Cutting a C₂₁H₁₅ radical with four hexagons into fragments: lower bounds in the extended Hubbard model

The molecule is C₂₁H₁₅, with the SMILES [CH2]C=C1C=CC2=CC3=C(C=C)C=CC=C3C3=CC=CC1=C23. Its 21 carbons, numbered in that order, have one π orbital each, and the 24 bonds are 1–2–…–11, 12–13–…–21, 3–20, 6–21, 8–15, 9–12 and 16–21. The Hamiltonian is H = −t Σ hᵢⱼ + U Σ nᵢ↑nᵢ↓ + V Σ (nᵢ − 1)(nⱼ − 1), where hᵢⱼ = Σσ (c†ᵢσ cⱼσ + h.c.) hops along a bond. Here t = 1, U = 12 and V = 1.5 on the bonds, so energies are in units of t.

We bound E₀, the lowest energy of this finite lattice model with 21 π electrons, using interacting pieces of at most six atoms.

Bounds are rounded outwards (lower ones down, upper ones up, after a tiny safety margin that can shift even round values). Gaps and percentages come from the printed numbers.

From above, the best determinant found gives −4.504 and a matrix-product state of bond dimension 300 gives E₀ ≤ −5.851, with a hopping energy of −11.3. For a lower bound, put xᵢ = nᵢ − 1 and qᵢ = xᵢ²/2. Since Σxᵢ = 0, the on-site terms equal 12Σqᵢ. If H is cut into pieces, E₀ is at least the sum of their lowest eigenvalues, each taken over all electron numbers N and spins S (Anderson's bound).

Start with the bonds. Each term is shared equally among those of the 24 pieces that contain it. Like pieces share a row.

piece | how many | N, S | energy ≥
−h₁₂ + 12q₁ + 6q₂ + (3/2)x₁x₂ | 2 | 2, 0 | −0.5001
−h₂₃ + 6q₂ + 4q₃ + (3/2)x₂x₃ | 10 | 2, 0 | −0.9076
−h₃,₂₀ + 4(q₃ + q₂₀) + (3/2)x₃x₂₀ | 7 | 2, 0 | −1.1085
−h₄₅ + 6(q₄ + q₅) + (3/2)x₄x₅ | 5 | 2, 0 | −0.7604

So E₀ ≥ −2×0.5001 − 10×0.9076 − 7×1.1085 − 5×0.7604 = −21.6377. The pieces' ground states disagree: ⟨q₂⟩ is 0.029 in {1, 2} but 0.085 in {2, 3} (the trial state has 0.023). Moving a little of a term to the piece where it contributes the higher energy raises the sum.

The next table tunes the shares, then adds a free-electron piece that spans the whole graph (its minimum is −Σ|one-electron levels|), and then lets overlapping pieces trade terms Sᵢ·Sⱼ, xᵢxⱼ and longer hops that cancel in the sum. A piece that lies inside a larger one is dropped. A linking piece is a bond that those rings miss, with its neighbours if that makes at most six.

pieces | how many | atoms in each | equal | tuned | free piece | trades | gap/hopping energy | seconds
bonds | 24 | 2 | −21.64 | −20.82 | −18.94 | −18.94 | 116% | 6.9
stars (an atom and its neighbours) | 19 | 3–4 | −10.70 | −7.37 | −7.37 | −7.29 | 13% | 15
connected triples | 35 | 3 | −12.29 | −9.27 | −9.27 | −9.23 | 30% | 22
hexagons with linking pieces | 6 | 5–6 | −8.25 | −7.73 | −7.73 | −7.68 | 16% | 29
connected sets of four | 61 | 4 | −11.70 | −7.13 | −7.13 | −6.90 | 9.3% | 220
bonds with all their neighbours | 22 | 4–6 | −10.00 | −6.70 | −6.70 | −6.52 | 5.9% | 110

For the bonds with all their neighbours, the three steps remove 80%, 0% and 4% of the equal shares' gap. The stars end above the hexagons with linking pieces, although the latter have up to six atoms.

Here is a whole certificate on the hexagons with linking pieces, with the shares from the column “tuned” rounded. A piece's slack is its mean in the trial state less its bound.

piece | copies | N, S | energy ≥ | slack
−(h₁₂ + h₂₃) − 0.4(h₃₄ + h₃,₂₀) + 12(q₁ + q₂) + 12.4q₃ + 0.9q₄ + 0.2q₂₀ + 1.5(x₁x₂ + x₂x₃) + 2.5x₃x₄ + 2.9x₃x₂₀ | 1 | 4, 0 or 6, 0 | −0.787 | 0.079
−0.6(h₃₄ + h₃,₂₀) − (h₄₅ + h₅₆) − 0.7h₆,₂₁ − 0.5h₂₀,₂₁ − 0.4q₃ + 11.1q₄ + 12q₅ + 6.2q₆ + 6.1q₂₀ + 5.8q₂₁ − x₃x₄ − 1.4x₃x₂₀ + 1.5(x₄x₅ + x₅x₆) + 0.1x₆x₂₁ + 1.6x₂₀x₂₁ | 1 | 6, 0 | −1.419 | 0.407
−(h₆₇ + h₇₈ + h₁₅,₁₆) − 0.3h₆,₂₁ − 0.5h₈,₁₅ − 0.6h₁₆,₂₁ + 5.8q₆ + 12q₇ + 5.6q₈ + 7.5q₁₅ + 8.2q₁₆ + 3.3q₂₁ + 1.5(x₆x₇ + x₇x₈ + x₁₅x₁₆) + 1.4x₆x₂₁ + 1.1x₈x₁₅ + x₁₆x₂₁ | 1 | 6, 0 | −1.613 | 0.691
−0.6h₈₉ − (h₉,₁₀ + h₁₀,₁₁) − 0.4h₉,₁₂ + 1.6q₈ + 12.4q₉ + 12(q₁₀ + q₁₁) + 0.1q₁₂ + 2.4x₈x₉ + 1.5(x₉x₁₀ + x₁₀x₁₁) + 2x₉x₁₂ | 1 | 5, 1/2 | −0.871 | 0.117
−0.4h₈₉ − 0.5h₈,₁₅ − 0.6h₉,₁₂ − (h₁₂,₁₃ + h₁₃,₁₄ + h₁₄,₁₅) + 4.8q₈ − 0.4q₉ + 11.9q₁₂ + 12(q₁₃ + q₁₄) + 4.5q₁₅ − 0.9x₈x₉ + 0.4x₈x₁₅ − 0.5x₉x₁₂ + 1.5(x₁₂x₁₃ + x₁₃x₁₄ + x₁₄x₁₅) | 1 | 5, 1/2 or 7, 1/2 | −1.446 | 0.288
−(h₁₆,₁₇ + h₁₇,₁₈ + h₁₈,₁₉ + h₁₉,₂₀) − 0.4h₁₆,₂₁ − 0.5h₂₀,₂₁ + 3.8q₁₆ + 12(q₁₇ + q₁₈ + q₁₉) + 5.7q₂₀ + 2.9q₂₁ + 1.5(x₁₆x₁₇ + x₁₇x₁₈ + x₁₈x₁₉ + x₁₉x₂₀) + 0.5x₁₆x₂₁ − 0.1x₂₀x₂₁ | 1 | 6, 0 | −1.637 | 0.339

So E₀ ≥ −0.787 − 1.419 − 1.613 − 0.871 − 1.446 − 1.637 = −7.773. The slacks add up to 1.921, which is this certificate's gap up to rounding, and 36% of that lies in the piece on {6, 7, 8, 15, 16, 21}. The best entry in the table of all the cuts gives −6.52 ≤ E₀ ≤ −5.851.